Finite-size gap criteria for an anisotropic spin-½ ladder with an exact ground state

On an infinite chain with the rung singlet |s⟩ and the rung triplets |+⟩, |0⟩, |−⟩, Ω has amplitudes ⋯A(s₁)A(s₂)⋯, where
A(s) = [[3,0], [0,3]]
A(+) = [[0,8], [0,0]]
A(0) = [[4,0], [0,−4]]
A(−) = [[0,0], [−1,0]]
In H = Σhᵢ, each h projects 2 adjacent sites on the kernel of their density matrix in Ω. Bound the bulk gap Δ.

All bounds are rounded outwards (lower ones down, upper ones up). The percentage width comes from the printed bounds, as does the percentage after “at least”, which is rounded down.

The entries of A(s₁)A(s₂) give the 2-site states that occur in Ω:
(1,1): 9|ss⟩ + 12|s0⟩ − 8|+−⟩ + 12|0s⟩ + 16|00⟩
(1,2): 24|s+⟩ + 24|+s⟩ − 32|+0⟩ + 32|0+⟩
(2,1): −3|s−⟩ + 4|0−⟩ − 3|−s⟩ − 4|−0⟩
(2,2): 9|ss⟩ − 12|s0⟩ − 12|0s⟩ + 16|00⟩ − 8|−+⟩
They span 4 of 16 dimensions. Products of length 1 span all 2×2 matrices and 2 sites have exactly 4 zero-energy states. So on any longer stretch those differ only by their end indices, and Ω is the infinite chain's only one. The range of h is the orthogonal complement, spanned by these orthogonal vectors (squared norms in brackets):
φ₁ = |++⟩ (1)
φ₂ = |−−⟩ (1)
φ₃ = |s0⟩ − |0s⟩ (2); φ₄ = 2|+−⟩ + |00⟩ + 2|−+⟩ (9); φ₅ = |s0⟩ + 3|+−⟩ + |0s⟩ − 3|−+⟩ (20); φ₆ = 8|ss⟩ + |+−⟩ − 4|00⟩ + |−+⟩ (82)
φ₇ = |s+⟩ − |+s⟩ (2); φ₈ = |+0⟩ + |0+⟩ (2); φ₉ = 4|s+⟩ + 4|+s⟩ + 3|+0⟩ − 3|0+⟩ (50)
φ₁₀ = |s−⟩ − |−s⟩ (2); φ₁₁ = |0−⟩ + |−0⟩ (2); φ₁₂ = 4|s−⟩ + 3|0−⟩ + 4|−s⟩ − 3|−0⟩ (50)

H² is H plus anticommutators, and only those of overlapping terms can be negative. Projectors obey {h₁,h₂} ≥ −c(h₁ + h₂), where c² is the largest eigenvalue x < 1 of h₁h₂. Its distinct blocks with such an x above 0, with the inner products of the unnormalized vectors:
On the 20 states connected to |sss⟩ h₁ and h₂ have ranks 14 and 14; x = 0.1684
On the 15 states connected to |ss+⟩ h₁ and h₂ have ranks 11 and 11; x = 0.1659
φ₁|s⟩, φ₁|0⟩, φ₇|+⟩, φ₈|+⟩, φ₉|+⟩ against |s⟩φ₁, |0⟩φ₁, |+⟩φ₇, |+⟩φ₈, |+⟩φ₉: [[0,0,−1,0,4], [0,0,0,1,3], [1,0,−1,0,−4], [0,1,0,1,−3], [4,−3,4,3,7]]; (2500x − 49)(x − 1)⁴ = 0; x = 49/2500
So c ≤ 0.411: H² ≥ (1 − 2c)H gives Δ ≥ 0.178.

Finite-size criteria. Let εₘ be the least nonzero level of m consecutive terms. Here ε₂ ≥ 0.5896, so for weights wⱼ the translates of (Σwⱼhⱼ)² sum to at least ε₂(Σwⱼ)²H/2, by Cauchy–Schwarz. That sum counts the products of terms n apart with weight qₙ = Σwⱼwⱼ₊ₙ. Compared with q₁H², it lacks only products of commuting terms, which are ≥ 0, and h² = h bounds its excess.
Knabe's flat weights: w = (1, 1), q = (2, 1), so H² + H ≥ (2²/2)·0.5896H, and Δ ≥ 0.1792.

The transfer map E(X) = ΣA(s)XA(s)ᵀ is [[25,64], [1,25]] on X₁₁,X₂₂ and −7 on X₁₂ (likewise transposed). From (x + 7)²(x − 17)(x − 33) = 0 its top eigenvalue is λ = 33, with left eigenvector L = diag(1, 8) and right R = diag(8, 1). The next in modulus is 17, so the correlation length is 1.51.

Upper bound. Superpose, with phases zˣ = e^(ikx), the states in which site x has B in place of A, where B(s) = 3e₁₁, B(+) = 0, B(0) = 4e₁₁, B(−) = −e₂₁ in matrix units eᵢⱼ. A term of H feels only the copies with B under it, and each φ with N ≠ 0 contributes:
φ | N = ⟨φ|BA + zAB⟩ | tr(N†LNR)/‖φ‖²
φ₄ | 16e₁₁ − 16e₂₂ | 4096/9
φ₅ | 24e₁₁ + 24e₂₂ | 2304/5
φ₆ | 8e₁₁ − 8e₂₂ | 512/41
φ₇ | 24e₁₂ | 288
φ₈ | 32e₁₂ | 512
φ₁₀ | 3e₂₁ | 288
φ₁₁ | −4e₂₁ | 512
The sum 2528, over λ²tr(LR) = 17424, is the energy per site: 0.1451 at k = 0. Less their component 1/2 along Ω, copies 0,1,2,3 sites apart overlap by 1/4, 17/132, 289/4356, 0.0342, and the Fourier sum of all overlaps is the squared norm per site, 25/32. So Δ ≤ 0.186. The single mode Σₓe^(ikx)(Oₓ − ⟨O⟩)Ω with O = |0⟩⟨s| and k = 0 gives 0.378. Optimizing B on 1, 2, 3, 4 sites (12, 48, 192, 768 parameters, 4 s) gives Δ ≤ 0.18574, 0.18572, 0.18572, 0.18572 at k = 0.

The lower bounds from each length follow. A semidefinite program also finds a γ for which H² − γH splits into positive m-term pieces and positive distant products, so Δ ≥ γ.
m | largest matrix | εₘ ≥ | Knabe | unknowns in the program | γ | seconds
2 | 20 | 0.5896 | 0.1792 | 24 | 0.1820 | 0.05
3 | 70 | 0.4230 | 0.1345 | 425 | 0.18487 | 0.3
4 | 252 | 0.3408 | 0.121 | – | not run | 0.1
5 | 924 | 0.2946 | 0.118 | – | not run | 3

So 0.18487 ≤ Δ ≤ 0.18572, a width of 0.46% of the upper bound. The level ε₅ exceeds Δ by at least 58%.

Multiplying A(s) by t and rebuilding h gives these brackets, from γ on 3 terms and B on 3 sites:
t | correlation length | Δ
1/3 | 1.96 | 0.117 to 0.118
1/2 | 1.55 | 0.162 to 0.177
1 | 1.51 | 0.184 to 0.186
2 | 3.22 | 0.0454 to 0.0463
3 | 6.05 | 0.0113 to 0.0135